Rydberg blockade on a pentagonal gyrobicupola, at detuning Δ = 0

Among 20 atoms, the blockaded pairs are the path 1–2–…–10, the path 11–12–…–15, the path 16–17–…–20, 1–10, 1–11, 1–20, 2–11, 2–16, 3–12, 3–16, 4–12, 4–17, 5–13, 5–17, 6–13, 6–18, 7–14, 7–18, 8–14, 8–19, 9–15, 9–19, 10–15, 10–20, 11–15, 16–20. No such pair may be doubly excited. In units of half the Rabi frequency, H = −Σ σˣᵢ − Δk on the allowed configurations, where k counts excited atoms and Δ = 0. Bound the lowest energy E₀.

Bounds, including those on Hψ/ψ, ⟨k⟩ and the cliques' levels, are rounded outwards (lower ones down, upper ones up). Widths come from the printed bounds.

Keeping the blockade only inside the cliques {1,10,20}, {2,3,16}, {4,5,17}, {6,7,18}, {8,9,19}, {11,15}, {12}, {13,14} enlarges the space, which can only lower the energy. Each clique is then a superatom whose drive grows as √size, with lowest level −√3 > −1.733, −√2 > −1.415 and −√1 = −1, so E₀ ≥ −5×1.733 − 2×1.415 − 1 = −12.495.

Off-diagonal elements are ≤ 0, so E₀ ≥ min Hψ/ψ for any ψ > 0 (Barta). The N(k) configurations with k excitations leave at most F(k) atoms free to be excited. Take ψ = 0.59ᵏ. Then Hψ/ψ (last column) is lowest for an excited set that leaves the most free:
k | N | such a set | its free atoms | F | −k/0.59 − 0.59F ≥
0 | 1 | {} | {1…20} | 20 | −11.8
1 | 20 | {1} | {3…9,12…19} | 15 | −10.55
2 | 150 | {1,15} | {3…8,12,13,16,17,18,19} | 12 | −10.47
3 | 530 | {1,4,16} | {6,7,8,9,13,14,15,18,19} | 9 | −10.4
4 | 915 | {1,5,12,16} | {7,8,9,14,15,18,19} | 7 | −10.91
5 | 732 | {1,4,13,15,16} | {7,8,18,19} | 4 | −10.84
6 | 235 | {1,3,7,13,15,17} | {19} | 1 | −10.76
7 | 20 | {1,3,7,13,15,17,19} | {} | 0 | −11.87
So this ψ gives E₀ ≥ −11.87. From above, ψ = 0.55ᵏ weights the rows by N×0.3025ᵏ ≈ 1, 6.05, 13.7, 14.7, 7.66, 1.85, 0.180, 0.00464. The unrounded weights give ⟨k⟩ ≥ 2.625, so E₀ ≤ −(2/0.55)⟨k⟩ ≤ −9.54.

Now let ψ be any function of k. Barta gives E₀ ≥ −10.64 if every ratio r(k) = ψ(k+1)/ψ(k) has F(k)r(k) ≤ 10.64 − k/r(k−1). Rounding each down:
  r(0) = 10.64/20 → 0.532
  r(1) = (10.64 − 1/0.532)/15 → 0.584
  r(2) = (10.64 − 2/0.584)/12 → 0.601
  r(3) = (10.64 − 3/0.601)/9 → 0.627
  r(4) = (10.64 − 4/0.627)/7 → 0.608
  r(5) = (10.64 − 5/0.608)/4 → 0.604
  r(6) = (10.64 − 6/0.604)/1 → 0.706
and finally 10.64 − 7/0.706 ≈ 0.72 ≥ 0. This is a tridiagonal eigenproblem with squared off-diagonals (k+1)F(k) = 20, 30, 36, 36, 35, 24, 7. Rayleigh's upper bound replaces F(k) by its mean (k+1)N(k+1)/N(k), giving 20, 2²×150/20 ≈ 30.0, 3²×530/150 ≈ 31.8, 4²×915/530 ≈ 27.6, 5²×732/915 ≈ 20.0, 6²×235/732 ≈ 11.6, 7²×20/235 ≈ 4.17.

Or each excited atom brings its own factor:
atoms | neighbours | factor | true occupation ≈
1…10 | 1: {2,10,11,20} | 0.55 | 0.12
11…20 | 11: {1,2,12,15} | 0.63 | 0.14
Of the 2603 configurations, none is worse than the first of these three:
  {4,8,10,11,13,16,18} excited, none free: −3/0.55 − 4/0.63 ≥ −11.804
  none excited, all free: −10×0.55 − 10×0.63 ≥ −11.800
  {4,10,11,16} excited, {6,7,8,13,14,18,19} free: −2/0.55 − 2/0.63 − 3×0.55 − 4×0.63 ≥ −10.981
So E₀ ≥ −11.804, against −11.87 with one factor.

Barta's and Rayleigh's bounds, each optimized separately, with parameters counted after symmetry and widths relative to the 9.6139 that driving provably gains:
  ψ(k), from the two tridiagonal eigenvalues (7 parameters): [−10.6351, −9.5720], 11%
  a factor per excited atom (2 parameters): [−11.8018, −9.5576], 23%
  × a function of k (8 parameters): [−10.6351, −9.5751], 11%
  × a factor per free atom (10 parameters, 0.1 s): [−9.7910, −9.6118], 1.9%
  × second-neighbour pair factors (14 parameters): [−9.7534, −9.6128], 1.5%
  eigenvector (all 2603 configurations): [−9.6140, −9.6139]

Eigenvectors also give E₀ ≥ −8.9943 at Δ = −0.25 and −10.2937 at 0.25. By concavity in Δ, the ground state's ⟨k⟩ lies between 4(9.6139 − 8.9943) = 2.4784 and 4(10.2937 − 9.6139) = 2.7192.